Weighted clusters for the SU(4) Heisenberg model on a 1/3-depleted simple cubic lattice, J = (0.8, 0.5, 1)

SU(4) spins, each with four colours, sit on an infinite simple cubic lattice with 1/3 of its sites removed. Its 3D cell has six sites (A1 to A3, B1 to B3), and A2(0,0,−1) is A2 shifted by (0,0,−1) cells. Each cell's twelve bonds form three symmetry classes:
class 1, J₁ = 0.8: A1–A2(0,0,−1), A1–A3(1,0,−1), A2–A3 (making chains)
class 2, J₂ = 0.5: A1–B1, A1–B3, A2–B1(−1,0,0), A2–B2, A3–B2(−1,−1,0), A3–B3(0,−1,0) (making chains)
class 3, J₃ = 1: B1–B2, B1–B3(1,0,0), B2–B3 (making chains)
H = Σ J Pᵢⱼ counts each bond once. Pᵢⱼ swaps two sites' colours. Bound the ground-state energy per site, e.

Bounds are rounded outwards (lower ones down, upper ones up). Unless stated otherwise, gaps and percentages come from the printed numbers.

Let p₁, p₂, p₃ be the means of ⟨P⟩ over each class. Then e = 0.4 p₁ + 0.5 p₂ + 0.5 p₃. The contents of Young diagrams with at most four rows show p₃ ≥ −1 on a bond, 2p₁ + 2p₂ ≥ −3 on a four-arm star (A1, B1, B3, A2(0,0,−1), A3(1,0,−1)) and 2p₂ + 2p₃ ≥ −3 on a four-arm star (B1, A1, B2, A2(1,0,0), B3(1,0,0)). Multiplying by 0.4, 0.2 and 0.05 and summing gives e ≥ −1.1500.

Any state bounds e from above. These repeat a unit along the given cell vectors, perhaps with commuting or disjoint gates on top, so that interval arithmetic can evaluate them on the infinite lattice.
optimized unit | repeated by | e ≤
six unentangled spins | (1,0,0) (0,1,0) (0,0,1) | 10⁻⁶
three 8-site clusters | (2,−1,−2) (1,0,1) (0,1,0) | −0.5562
three 8-site clusters joined by eight 2-site gates | (2,−1,0) (1,1,1) (1,0,−1) | −0.5867

For Anderson's cluster bound, spread one cell's total couplings, 2.4 for p₁, 3 for p₂ and 3 for p₃, over the matching terms in a cluster, to make an operator W. Averaged over its symmetry copies, ⟨W⟩ = 6e in the ground state, so e ≥ λ/6 for its lowest eigenvalue λ. The weights can be tuned, and other terms added with weights that cancel over equivalent places, since neither changes that average. These are four of 28 clusters tried with tuned weights, each the best trade-off of bound and simplicity in its size range, except III, picked as a weaker contrast:
I, A1 with its four neighbours and one further site: A1, B1, B3, B2, A2(0,0,−1), A3(1,0,−1)
II, A1 with its four neighbours and three further sites: A1, B1, B3, B2, A2(0,0,−1), A3(1,0,−1), B1(−1,0,0), B3(1,0,0)
III, a class-3 bond with four of its six neighbours and two further sites: B1, B2, A1, A3(1,1,0), B3, B3(1,0,0), A2(0,0,−1), A2(1,1,0)
IV, A1 with its four neighbours and five further sites: A1, B1, B3, B2, A2(0,0,−1), A3(1,0,−1), A3(0,0,−1), A2(1,0,−1), B1(−1,0,0), B3(1,0,0)

The table has certified lower bounds on e, with the number of free weights in brackets. The gap is from a row's best bound to the best trial state's energy, relative to 0.9367, that state's depth below the infinite-temperature energy 0.35.
cluster | sites | bonds by class | equal weights | tuned weights | added pair terms | added three-site terms | gap | seconds
I | 6 | 2+2+2 | −1.0453 | none free | none free | none free | 49% | <0.1
II | 8 | 2+2+4 | −0.9576 | −0.9338 (1) | −0.9277 (2) | −0.9209 (4) | 36% | 0.6
III | 8 | 2+4+3 | −1.0485 | −1.0436 (2) | none free | −1.0436 (3) | 49% | 0.3
IV | 10 | 4+2+4 | −0.9734 | −0.9021 (2) | −0.8876 (6) | not run | 32% | 5
On IV, tuned weights close 18% of the gap from −0.9734 and added pair terms 3.7%.

Number the sites of IV from 1 to 10. Each row's terms share its weight evenly.
for | terms | equal weight | mean in a ground state of that W | tuned weight
p₁ | 1–5, 1–6 | 1.2 | −0.177 | 2
p₁ | 5–7, 6–8 | 1.2 | −0.965 | 0.4
p₂ | 1–2, 1–3 | 3 | −0.794 | 3
p₃ | 2–4, 3–4 | 1.5 | −0.810 | 1.6
p₃ | 2–10, 3–9 | 1.5 | −0.581 | 1.4
Equal weights let p₁ be −0.965 on 5–7 but −0.177 on the equivalent 1–5. Tuning gives these two terms the weights 0.20 and 1.0, and both means become −0.594 in a mixture of the tuned W's lowest states. For the Young diagrams [3,3,2,2], [4,3,2,1], [4,2,2,2], [3,3,3,1], [4,4,1,1], W's lowest levels are −5.4146, −5.4077, −5.3654, −5.3578, −5.2936, and no other sector goes below the least of them. With these rounded weights, interval Cholesky factorization proves W ≥ −5.4146, so e ≥ −0.9025. The table's −0.9021 comes from a separate certificate, with the weights tuned to seven decimals.

That optimum still tells apart operators that the lattice makes equivalent. Added terms equalize the sets (a), (b) and (c) in turn, each the best of up to four tried, using three of the four further free weights.
set | added terms | mean just before its turn | weight
(a) | P on 1–7, 1–8 | 0.339 | 0.2
(a) | P on 5–6 | −0.492 | −0.2
(b) | P on 2–8, 3–7 | 0.300 | 0.09
(b) | P on 5–9, 6–10 | −0.020 | −0.09
(c) | P on 2–3 | −0.035 | 0.16
(c) | P on 4–9, 4–10 | −0.277 | −0.16
The five earlier weights are now 2.38, 0.02, 3, 1.47, 1.53. With this rounding, W ≥ −5.3289, so e ≥ −0.8882, a gain of 0.0143. With unrounded weights, the three steps bring 58%, 20% and 22% of the gain. The table's −0.8876 comes from a separate certificate, with all six free weights tuned to seven decimals.

The best lower bound is the table's entry for IV with added pair terms, whose certificate isn't printed. So −0.8876 ≤ e ≤ −0.5867, which is 0.5867 to 0.8876 below the unentangled state's 0.
uncertified mean | optimum of cluster IV | best trial state | difference × coefficient in e
p₁ | −0.5673 | −0.7603 | −0.0772
p₂ | −0.6472 | 0.1927 | 0.4200
p₃ | −0.6740 | −0.7579 | −0.0420
The last column adds up to 0.3008, which differs from cluster IV's gap of 0.3009 owing to rounding.

Retuning cluster II, without added terms, at other values of J₁ gives these bounds, beside its uncertified means:
J₁ | e ≥ | p₁ | p₂ | p₃
0.2 | −0.7653 | −0.20 | −0.76 | −0.73
0.4 | −0.7939 | −0.51 | −0.68 | −0.70
0.6 | −0.8558 | −0.71 | −0.60 | −0.68
1 | −1.0217 | −0.91 | −0.49 | −0.65
1.2 | −1.1145 | −0.94 | −0.47 | −0.63
1.6 | −1.3070 | −0.98 | −0.45 | −0.60
Used as a trial state at another J₁, the original ground state has energy e + (0.5 p₁)(J₁ − 0.8), which can't be below that row's bound. Since e ≤ −0.5867, J₁ = 0.2 gives p₁ ≤ (−0.7653 + 0.5867)/(−0.3) ≤ 0.596.